Grand potential of free fermions on the hyperkagome lattice with two types of bond at T = 1/2

The infinite hyperkagome lattice has sites A to F in each cell (r₁,r₂,r₃). With a bare letter meaning cell 0, the bonds of type 1 are the translates of A–B(1,0,0), A–D, B–C, B–E, B–F(−1,0,−1), C–D, D–E(0,−1,0) and D–F; those of type 2 are the translates of A–C, A–F(0,0,−1), C–E and E–F(0,1,0). Spinless fermions hop with the one-particle matrix h, whose elements are −2 on type 1 and −1 on type 2, with site energies 0 on A, C, E, F and 2 on B, D measured from the chemical potential. With Boltzmann's constant 1, bound W = 1/3 − T ln 2 − Ω, where Ω is the grand potential per site.

Bounds are rounded outwards (lower ones down, upper ones up), and the gaps between them come from the printed numbers.

Over h's eigenvalues ε, Ω = ⟨ε⟩/2 − T⟨ln 2cosh(ε/2T)⟩. So W is the mean of g(x) = (1/2) ln cosh(√x) over the spectrum of x = h². As a sum of T ln(1 + x/ν²) over Matsubara frequencies ν, g has derivatives of alternating sign. The absolute entries of h map the site weights (2, 3, 2, 3, 2, 2) to (16, 22, 16, 22, 16, 16), at most 8 times as much, so x ≤ 64.

Summing the squares in a row of hᵏ gives the diagonal of h²ᵏ.
At A, C, E and F, h²: 2×2² + 2×1² = 10; h⁴: 10² + 6×4² + 4×2² + 2×1² = 214; h⁶: 2×48² + 2×11² + 6×8² + 2×6² + 8×4² + 2×2² + 2×1² = 5444.
At B and D, h²: 5×2² = 20; h⁴: 20² + 4×4² + 8×2² = 496; h⁶: 56² + 4×48² + 12×8² + 4×6² + 4×4² + 4×2² = 13344.

For k = 0, 1, …, the moments mₖ = ⟨xᵏ⟩ begin 1, 40/3, 308, 24232/3, 673676/3, 19429880/3, 191792488, 17384558672/3. The means of (64 − x)xᵏ begin 152/3, 1636/3, 34904/3, 877172/3, 7895128, 668134856/3.

A Gauss, Radau or Lobatto rule replaces the spectrum by a few weighted nodes with the same moments up to order K, fixing none, one or both ends of x's range as nodes. The others are the roots of a polynomial that is orthogonal under the weight which vanishes at those ends. The rule integrates a Hermite interpolant of g, whose remainder has one sign, so rules with a node at 0 give lower bounds and the others upper bounds.
K = 1: Lobatto gives (19/24) g(0) + (5/24) g(64), so W ≥ 0.761.
   Gauss gives g(40/3), so W ≤ 1.480.
K = 2: Radau gives (293/693) g(0) + (400/693) g(231/10), so W ≥ 1.187.
   Radau gives 0.9517 g(409/38) + (293/6069) g(64) ≈ 1.2320 + 0.1764, so W ≤ 1.409.
K = 3: Lobatto gives 0.3923 g(0) + 0.5991 g(8726/409) + 0.008619 g(64) ≈ 0 + 1.176 + 0.031, so W ≥ 1.207.
   Gauss, from the roots of 293x² − 8934x + 28876, gives 0.5826 g(3.675) + 0.4174 g(26.82) ≈ 0.363 + 0.936, so W ≤ 1.299.
K = 4: Radau, from the roots of 7219x² − 284792x + 2205425, gives 0.2864 g(0) + 0.39740 g(10.583) + 0.31619 g(28.867) ≈ 0 + 0.5090 + 0.7398, so W ≥ 1.248.
   Radau, from the roots of 164307x² − 4764200x + 13547761, gives 0.5543 g(3.196) + 0.4440 g(25.80) + 0.001655 g(64) ≈ 0.311 + 0.974 + 0.006, so W ≤ 1.291.
K = 5: Lobatto, from the roots of x² − 37.518x + 264.27, gives 0.2699 g(0) + 0.3851 g(9.398) + 0.3446 g(28.12) + 0.0003628 g(64) ≈ 0 + 0.457 + 0.794 + 0.001, so W ≥ 1.252.
   Gauss, from the roots of 1894951x³ − 93514172x² + 1150863077x − 1848626928, gives 0.4468 g(1.884) + 0.3239 g(17.00) + 0.2293 g(30.46) ≈ 0.166 + 0.556 + 0.553, so W ≤ 1.275.

Gaps are relative to the last row's midpoint, W ≈ 1.27, and some odd K are skipped.
K | W ≥ | W ≤ | gap/W
6 | 1.262 | 1.274 | 0.94%
7 | 1.2635 | 1.2689 | 0.43%
8 | 1.2653 | 1.2684 | 0.24%
10 | 1.26605 | 1.26692 | 0.069%
12 | 1.26623 | 1.26649 | 0.020%
14 | 1.266295 | 1.266369 | 0.0058%
These rules and 14 exact moments took 1 s. The high-temperature series begins 10/3 − 77/6 + 12116/135 − 2863123/3780 ≈ −677.2, with growing terms. Over a range of T, K = 8 gives:
T | W ≥ | W ≤
2 | 0.690981 | 0.690982
1 | 1.020313 | 1.020391
1/2 | 1.2653 | 1.2684
1/4 | 1.406 | 1.422
1/8 | 1.478 | 1.508

The derivatives of ½√x tanh(√x/2T) and of √x alternate too. At K = 14, the first gives the energy −1.20971 ≤ ⟨H − μN⟩ ≤ −1.20914 per site, hence for the entropy s = (⟨H − μN⟩ − Ω)/T, 0.1396 ≤ s ≤ 0.1410. The second gives −1.247 ≤ Ω ≤ −1.229 at T = 0.